Ising model on the pyrochlore lattice, with J₁, J₂, J₃, J₅ and J₆

The infinite pyrochlore lattice has sites (0,0,0), (1,1,0), (1,0,1), (0,1,1), repeated with periods (2,2,0), (2,0,2) and (0,2,2), with metric R² = x² + y² + z². Each site has a spin σ = ±1, and H = Σ J σᵢσⱼ, counting each pair once, with couplings labelled by symmetry class.

class | R² | example | pairs per site
1 | 2 | (0,0,0) to (1,1,0) | 3
2 | 6 | (0,0,0) to (2,−1,1) | 6
3 | 8 | (0,0,0) to (−2,2,0), no site at its midpoint | 3
5 | 14 | (0,0,0) to (3,2,1) | 12
6 | 16 | (0,0,0) to (4,0,0) | 3

Bound the ground-state energy per site, E₀, for (J₁, J₂, J₃, J₅, J₆) = (−12, 3, −2, 2, −1), (20, −13, 10, 4, −4), (20, 5, 7, 5, −2) and (10, 7, 4, −1, 1).

With spatial averages C = ⟨σᵢσⱼ⟩, the energy per site is E = 3J₁C₁ + 6J₂C₂ + 3J₃C₃ + 12J₅C₅ + 3J₆C₆. An inequality that holds in every state of a small cluster can be averaged over all the cluster's symmetry images. That makes it a linear constraint on these moments in any configuration, periodic or not. Below, a, b, c, … are the values on a cluster's sites, in order, and brackets give the classes of their pairs. Each step adds a constraint that the last optimum violates, and minimizes E again. The steps were picked from a wider search, with the final certificate known.

For (−12, 3, −2, 2, −1), E = −36C₁ + 18C₂ − 6C₃ + 24C₅ − 3C₆. Term by term, E ≥ −87 at the moments (C₁, C₂, C₃, C₅, C₆) = (1, −1, 1, −1, 1).
On the triangle a (−1,−1,0), b (0,0,0), c (1,0,1) [ab, bc in class 1; ac in 2], ⟨(a−b+c)²⟩ = 3 − 4C₁ + 2C₂ ≥ 1, as the sum is odd, so L₁ = 1 − 2C₁ + C₂ ≥ 0. It was −2 at the last optimum; now linear programming gives E ≥ −51 at (1, 1, 1, −1, 1).
On the equilateral triangle a (3,1,−2), b (0,0,0), c (2,3,1) [all pairs in class 5], (a+b+c)² ≥ 1 gives L₂ = 1 + 3C₅ ≥ 0. It was −2; now E ≥ −35 at (1, 1, 1, −1/3, 1).
On (0,0,0), (−2,2,0), (1,0,1) [ac in 1; ab in 3; bc in 5], (b+c−a)² ≥ 1 gives L₃ = 1 − C₁ − C₃ + C₅ ≥ 0. It was −4/3; now E ≥ −33 at (0, −1, 2/3, −1/3, 1).
On (2,2,0), (1,0,1), (3,1,2) [all pairs in class 2], (a+b+c)² ≥ 1 gives L₄ = 1 + 3C₂ ≥ 0. It was −2; now E ≥ −31 at (1/3, −1/3, 1/3, −1/3, 1).
On a (1,1,0), b (2,2,0), c (1,0,1), d (3,2,1), e (2,0,2) [ab, ac, bd, ce in 1; ad, ae, bc, de in 2; be, cd in 3], ⟨(a−b−c+d+e)²⟩ = 5 − 8C₁ + 8C₂ − 4C₃ ≥ 1, so L₅ = 1 − 2C₁ + 2C₂ − C₃ ≥ 0. It was −2/3; now E ≥ −89/3 at (5/9, 1/9, 1/9, −1/3, 1).
On (0,0,0), (4,0,0), (3,2,1) [bc in 2; ac in 5; ab in 6], (a−b+c)² ≥ 1 gives L₆ = 1 − C₂ + C₅ − C₆ ≥ 0. It was −4/9; now E ≥ −85/3 at (5/9, 1/9, 1/9, −1/3, 5/9).
The certificate is E + 85/3 = 13L₁ + (19/3)L₂ + 2L₃ + 4L₅ + 3L₆, in which no term is negative. From above, a search of periodic cells suggests σ = −1 only where z ≡ 0, 1, 5 mod 6 (12-site cell). Per cell 8 of 36, 32 of 72, 16 of 36, 96 of 144 and 8 of 36 pairs are antiparallel, which matches the optimum, so E₀ = −85/3.
Relative to the ordering energy (a uniformly random configuration’s energy minus this one’s), 85/3, the gap went 207%, 80%, 24%, 16%, 9.4%, 4.7%, 0, and dropping one constraint reopens it to 41% (L₁), 45% (L₂), 9.4% (L₃), 9.4% (L₅) or 4.7% (L₆). For general couplings the multipliers are 2J₃ + J₆ − 2J₁ − 2J₂ on L₁, (J₁ + 4J₂ + 2J₃ + 12J₅ + J₆)/3 on L₂, 2J₆ − J₁ − 4J₂ − 2J₃ on L₃, J₁ + 4J₂ − J₃ − 2J₆ on L₅ and −3J₆ on L₆. Varying J₂ alone, the proof holds for 2 ≤ J₂ ≤ 7/2. Above 7/2 the structure is beaten by σ = −1 only where y ≡ 0, 3 mod 4 (8-site cell), with moments (1/3, −1/3, −1/3, −1/3, 1).

For (20, −13, 10, 4, −4), E = 60C₁ − 78C₂ + 30C₃ + 48C₅ − 12C₆. With L₁ to L₆, E ≥ −180 at (−1, 1, −1, −1/3, −1/3).
On (0,0,0), (1,1,0), (2,−1,1) [ab in 1; ac, bc in 2], (a+b−c)² ≥ 1 gives L₇ = 1 + C₁ − 2C₂ ≥ 0. It was −2; now E ≥ −114 at (−1, 0, −1, −1/3, 2/3).
On (0,0,0), (−2,2,0), (−2,0,2) [all pairs in class 3], (a+b+c)² ≥ 1 gives L₈ = 1 + 3C₃ ≥ 0. It was −2; now E ≥ −94 at (−1, 0, −1/3, −1/3, 2/3).
On (0,0,0), (1,1,0), (1,0,1) [all pairs in class 1], (a+b+c)² ≥ 1 gives L₉ = 1 + 3C₁ ≥ 0. It was −2; now E ≥ −76 at (−1/3, 1/3, −1/3, −1/3, 1/3).
On a (1,2,−1), b (−1,−1,0), c (3,−1,0), d (0,1,1), e (2,0,2) [ad, bd, ce, de in 2; ab, ac, ae, be, cd in 5; bc in 6], ⟨(a+b−c−d+e)²⟩ = 5 − 8C₂ + 6C₅ − 2C₆ ≥ 1, so L₁₀ = 2 − 4C₂ + 3C₅ − C₆ ≥ 0. It was −2/3; now E ≥ −68 at (−1/3, 1/3, −1/3, −1/3, −1/3).
On a (2,0,−2), b (2,1,−1), c (1,2,−1), d (2,−2,0), e (0,0,0), f (1,1,0), g (2,2,0), k (2,−1,1), l (1,0,1), m (0,1,1), o (1,−1,2), p (2,0,2), add these lines, whose means follow the arrows:
  2em + ab + bg + dk + ef + el + fm + kp + lm − (cf + lo) → 8C₁
  af + dl − (ac + be + bl + ce + cm + do + ek + eo + fk + fp + gl + gm + mo + mp) → −12C₂
  ad + ae + bk + de + gp → 5C₃
  2(am + dm) + bo + ck + cp + go → 8C₅
  −(ap + dg) → −2C₆
Over 2¹² states the least sum is −9, so L₁₁ = 9 + 8C₁ − 12C₂ + 5C₃ + 8C₅ − 2C₆ ≥ 0. It was −4/3; now E ≥ −60 at (−1/3, 1/3, −1/3, −1/3, −1).
The certificate is E + 60 = 3L₇ + 3L₉ + 6L₁₁. Take σ = −1 only at (0,0,0), (0,1,1), (2,0,2), (1,3,2), (3,0,3), (0,3,3), (1,1,4), (1,0,5), with periods (4,0,0), (0,4,0), (2,2,4) (16-site cell). Per cell 32 of 48, 32 of 96, 32 of 48, 96 of 192 and 16 of 48 pairs are antiparallel, and the moments are (−1/3, 1/3, −1/3, 0, 1/3), so E₀ = −60.
Relative to the ordering energy, 60, the gap went 200%, 90%, 57%, 27%, 13%, 0, and dropping one constraint reopens it to 6.7% (L₇), 10% (L₉) or 13% (L₁₁). The simpler choice of σ = −1 only where 2x + y ≡ 0, 3 mod 4 (8-site cell) has moments (−1/3, 1/3, −1/3, 1/3, 1), so the certificate's nonzero term is L₁₁ = 4/3, and it lies 6·(4/3) = 8 above the lower bound.

For (20, 5, 7, 5, −2), E = 60C₁ + 30C₂ + 21C₃ + 60C₅ − 6C₆. With L₁ to L₁₁, E ≥ −63 at (−1/3, −1/3, −1/3, −1/3, 1).
On a (1,1,0), b (2,2,0), c (1,0,1), d (3,2,1), e (2,0,2), f (3,1,2), g (0,3,3) [ab, ac, bd, ce, df, ef in 1; ad, ae, bc, bf, cf, de in 2; af, be, cd in 3; ag, bg, cg, dg, eg, fg in 5], ⟨(a+b+c+d+e+f+g)²⟩ = 7 + 12C₁ + 12C₂ + 6C₃ + 12C₅ ≥ 1, so L₁₂ = 1 + 2C₁ + 2C₂ + C₃ + 2C₅ ≥ 0. It was −4/3; now E ≥ −113/3 at (−1/3, 1/9, 1/9, −1/3, 5/9).
On a cluster of 14 sites, optimized weights (not listed), checked on all 2¹⁴ states, give L₁₃ = 81 + 157C₁ + 56C₂ + 56C₃ + 114C₅ − 28C₆ ≥ 0. It was −112/9; now E ≥ −35 at (−1/3, −1/3, 1, −1/3, 1).
The certificate is E + 35 = (41/7)L₂ + (39/14)L₉ + 9L₁₂ + (3/14)L₁₃. Take σ = −1 only where z ≡ 0 mod 2 (4-site cell). Per cell 8 of 12, 16 of 24, 0 of 12, 32 of 48 and 0 of 12 pairs are antiparallel, which matches the optimum, so E₀ = −35.
Relative to the ordering energy, 35, the gap went 80%, 7.6%, 0, and dropping one constraint reopens it to 11% (L₂), 11% (L₉), 26% (L₁₂) or 7.6% (L₁₃).

For (10, 7, 4, −1, 1), E = 30C₁ + 42C₂ + 12C₃ − 12C₅ + 3C₆. With L₁ to L₁₃, E ≥ −43 at (−1/3, −1/3, −1/3, 1, −1).
On the sites of L₁₂, ⟨(a+b+c+d+e+f−g)²⟩ = 7 + 12C₁ + 12C₂ + 6C₃ − 12C₅ ≥ 1, so L₁₄ = 1 + 2C₁ + 2C₂ + C₃ − 2C₅ ≥ 0. It was −8/3; now E ≥ −23 at (−1/3, −1/3, 1/3, 0, −1).
On a (3,1,−2), b (1,2,−1), c (0,0,0), d (4,0,0), e (2,−1,1), f (2,3,1), g (3,1,2) [ab, ad, bc, bf, ce, de, dg, eg, fg in 2; ac, ae, af, bd, be, bg, cf, cg, df in 5; ag, cd, ef in 6], ⟨(a+b+c+d+e+f+g)²⟩ = 7 + 18C₂ + 18C₅ + 6C₆ ≥ 1, so L₁₅ = 1 + 3C₂ + 3C₅ + C₆ ≥ 0. It was −1; now E ≥ −20 at (−1/3, −1/3, 1/3, 0, 0).
On a (2,1,−1), b (1,2,−1), c (0,0,0), d (1,1,0), e (2,2,0), f (2,−1,1), g (1,0,1), k (0,1,1), l (−1,2,1), m (3,2,1), o (2,3,1), p (1,−1,2), r (2,0,2), s (−1,1,2), t (3,1,2), u (0,2,2), v (1,3,2), w (2,1,3), β (1,2,3), add:
  8(cd + cg + ck) + 4(ad + bd + de + em + eo + fg + gp + gr + kl + ks + ku + mt + ov + rt + rw + uv + uβ + wβ) + 2(ab + ae + be + dg + dk + fp + fr + gk + ls + lu + mo + pr + su + tw + vβ) → 126C₁
  7(mv + mw + ot + oβ + tβ + vw) + 6(ac + ag + am + bc + bk + bo + cf + cl + cp + cs + df + dl + dm + do + ft + gs + gt + gw + kp + kv + kβ + lv + pw + sβ) + 4(et + ev + mr + ou + rβ + uw) + 2(dr + du + eg + ek + gu + kr) → 222C₂
  4(dt + dv + gm + gβ + ko + kw) + 2(mβ + ow + tv) → 30C₃
  2(al + ap + av + bf + bs + bt + cm + co + ct + cv + cw + cβ + fs + fβ + lp + lw + mp + os) → 36C₅
  4(aw + bβ + fo + lm + pv + st) → 24C₆
Over 2¹⁹ states the least sum is −90, so L₁₆ = 15 + 21C₁ + 37C₂ + 5C₃ + 6C₅ + 4C₆ ≥ 0. It was −8/3; now E ≥ −204/11 at (−1/11, −1/3, −5/33, 0, 0).
On the sites of L₁₆, add:
  2(ab + cd + cg + ck + fp + ls) + ad + bd + dg + dk + fg + gk + gp + kl + ks + mo + mt + ov + tw + vβ + wβ − (ae + be + fr + lu + pr + su) → 21C₁
  4(ac + bc + cf + cl + cp + cs + mv + mw + ot + oβ + tβ + vw) + 2(am + bo + ft + lv + pw + sβ) + ag + bk + df + dl + dm + do + gs + gt + gw + kp + kv + kβ → 72C₂
  2(af + bl + ps) + dt + dv + er + eu + gm + gβ + ko + kw + mβ + ow + ru + tv → 18C₃
  2(al + ap + av + bf + bs + bt + cm + co + ct + cv + cw + cβ + fs + fβ + lp + lw + mp + os) − (au + br + ep + es + fu + lr) → 30C₅
  2(aw + bβ + fo + lm + pv + st) → 12C₆
  ak + bg + dp + ds + fk + gl − 2(ce + cr + cu) → 0, in a further class 3′, with R² = 8
  dw + dβ + go + gv + km + kt − (ar + bu + ef + el + pu + rs) → 0, in a further class 4, with R² = 10
Over 2¹⁹ states the least sum is −27, so L₁₇ = 9 + 7C₁ + 24C₂ + 6C₃ + 10C₅ + 4C₆ ≥ 0. It was −6/11; now E ≥ −1203/65 at (−7/65, −1/3, −1/39, 3/65, −9/65).
The certificate is E + 1203/65 = (3/26)L₄ + (87/10)L₁₄ + (27/65)L₁₅ + (15/26)L₁₆ + (9/130)L₁₇. Take σ = −1 only at (0,−2,−2), (2,0,−2), (1,3,−2), (0,0,0), (1,1,0), (−2,2,0), (2,2,0), (−1,3,0), (3,3,0), (0,4,0), (1,5,0), (2,−1,1), (0,1,1), (3,2,1), (1,4,1), (1,−2,3), (0,−1,3), (−1,0,3), (3,0,3), (−2,1,3), (2,1,3), (1,2,3), (0,3,3), (1,1,4), with periods (4,4,0), (4,−4,0), (2,0,6) (48-site cell). Per cell 80 of 144, 192 of 288, 80 of 144, 288 of 576 and 64 of 144 pairs are antiparallel, and the moments are (−1/9, −1/3, −1/9, 0, 1/9), so −1203/65 ≤ E₀ ≤ −55/3. The gap, (27/65)·(1/9) + (15/26)·(2/9) = 34/195, comes from L₁₅ = 1/9 and L₁₆ = 2/9. The search did not close it.
Relative to the ordering energy, 55/3, the gap went 135%, 25%, 9.1%, 1.2%, 0.95%, and dropping one constraint widens it to 1.2% (L₄), 118% (L₁₄), 1.7% (L₁₅), 9.1% (L₁₆) or 1.2% (L₁₇). The simpler choice of σ = −1 only at (0,0,0), (2,2,0), (1,5,0), (0,1,1), (3,2,1), (1,4,1), (1,3,2), (0,3,3), with periods (2,0,2), (2,4,−2), (−2,4,2) (16-site cell) has moments (−1/3, 0, −1/3, 0, −1), so the certificate's nonzero terms are L₄ = 1, L₁₆ = 7/3 and L₁₇ = 2/3, and it lies (3/26)·1 + (15/26)·(7/3) + (9/130)·(2/3) = 98/65 above the lower bound.

The searches whose results were kept took 4 s.